First stop band for sound in a laminate of three layers

Longitudinal waves cross an infinite laminate of period 1, obeying −(p u′)′ = λ w u with λ = (2πν)². Its layers have thicknesses d = 0.3, 0.2 and 0.5, moduli p = 5, 1 and 50, and densities w = 8, 2 and 5. Bound the frequencies ν₁ and ν₂ at the edges of the first gap.

Bounds are rounded outwards (lower ones down, upper ones up). Percentages come from the printed numbers, and those after “at least” are rounded down.

The edges are the two lowest antiperiodic eigenvalues λⱼ = 1/xⱼ, and by Hadamard's theorem the period's transfer matrix has (2 + tr T)/4 = Π(1 − λxⱼ). A layer with r = d/p, m = wd and φ² = λrm multiplies (u, pu′) by [[cos φ, r sin φ/φ], [−λm sin φ/φ, cos φ]]. The running product T is a power series with exact rational coefficients, shown here cut short and rounded:

through layer | r | m | T₁₁ | T₁₂ | T₂₁ | T₂₂
1 | 0.06 | 2.4 | 1 − 0.072λ + 0.000864λ² | 0.06 − 0.00144λ | −2.4λ + 0.0576λ² | 1 − 0.072λ + 0.000864λ²
2 | 0.2 | 0.4 | 1 − 0.592λ + 0.021931λ² | 0.26 − 0.020907λ | −2.8λ + 0.18773λ² | 1 − 0.136λ + 0.0049067λ²
3 | 0.01 | 2.5 | 1 − 0.6325λ + 0.031351λ² | 0.27 − 0.025558λ | −5.3λ + 1.7132λ² | 1 − 0.7985λ + 0.061608λ²

The full, unrounded product has
(2 + tr T)/4 ≈ 1 − 0.35775 λ + 0.02323960 λ² − 0.0005414427 λ³ + 6.590582×10⁻⁶ λ⁴ − 4.951789×10⁻⁸ λ⁵ + …

The xⱼ are the Green's operator's eigenvalues, all positive, and Newton's identities give its traces sₙ = Σ xⱼⁿ:
s₁ = Σr Σm/4 = 0.27×5.3/4 = 0.35775
s₂ ≈ 0.35775 s₁ − 0.02323960 × 2 ≈ 0.08150586
s₃ ≈ 0.35775 s₂ − 0.02323960 s₁ + 0.0005414427 × 3 ≈ 0.02246908
s₄ ≈ 0.35775 s₃ − 0.02323960 s₂ + 0.0005414427 s₁ − 6.590582×10⁻⁶ × 4 ≈ 0.006311489
s₅ ≈ 0.35775 s₄ − 0.02323960 s₃ + 0.0005414427 s₂ − 6.590582×10⁻⁶ s₁ + 4.951789×10⁻⁸ × 5 ≈ 0.001777783

Since x₁ ≤ s₁, ν₁ ≥ 0.266 (Lyapunov, Krein). The ratio sₙ/sₙ₋₁ bounds x₁ from below, being a weighted mean of the xⱼ. Likewise the roots of (s₃ − xs₂)(s₅ − xs₄) = (s₄ − xs₃)² are Ritz values, and bound x₁ and x₂ from below. From these s₂ to s₅, x² − 0.322716x + 0.0115284 ≈ 0, so x₁ ≥ 0.28180 and x₂ ≥ 0.0409. Each leaves less of s₅ for the other: x₁⁵ + x₂⁵ ≤ s₅, with x₂ ≤ x₁, gives x₁ ≤ 0.28182 and x₂ ≤ 0.0590. The exact traces confirm all four. Without rounding, in terms of ν = 1/(2π√x), and ending at other traces, against a true gap of about 0.45784 (uncertified, from the roots of 2 + tr T):

last trace | ν₁ | ν₂ | share of the gap proved
1 | ≥ 0.266 | ≥ 0.376 | none
2 | [0.297, 0.334] | ≥ 0.383 | 10.7%
3 | [0.2996, 0.3032] | ≥ 0.469 | 36.2%
4 | [0.29978, 0.30003] | [0.562, 1.020] | 57.2%
5 | [0.2998023, 0.2998089] | [0.679, 0.787] | 82.8%
6 | [0.2998032, 0.2998035] | [0.737, 0.763] | 95.5%
7 | [0.2998032, 0.2998033] | [0.7535, 0.7585] | 99.1%
8 | [0.2998032, 0.2998033] | [0.75688, 0.75779] | 99.8%
9 | [0.2998032, 0.2998033] | [0.75750, 0.75767] | 99.97%

Nine traces take 36 ms and forbid 0.2998033 < ν < 0.75750, a band 87% as wide as its central frequency. By their upper bounds, the two edges supply at least 78% and 12% of s₁, and 99% and 0.38% of s₃. The travel time is Σ√(rm) ≈ 0.3795 + 0.2828 + 0.1581, so Bragg's condition gives ν ≈ 0.609, inside the gap.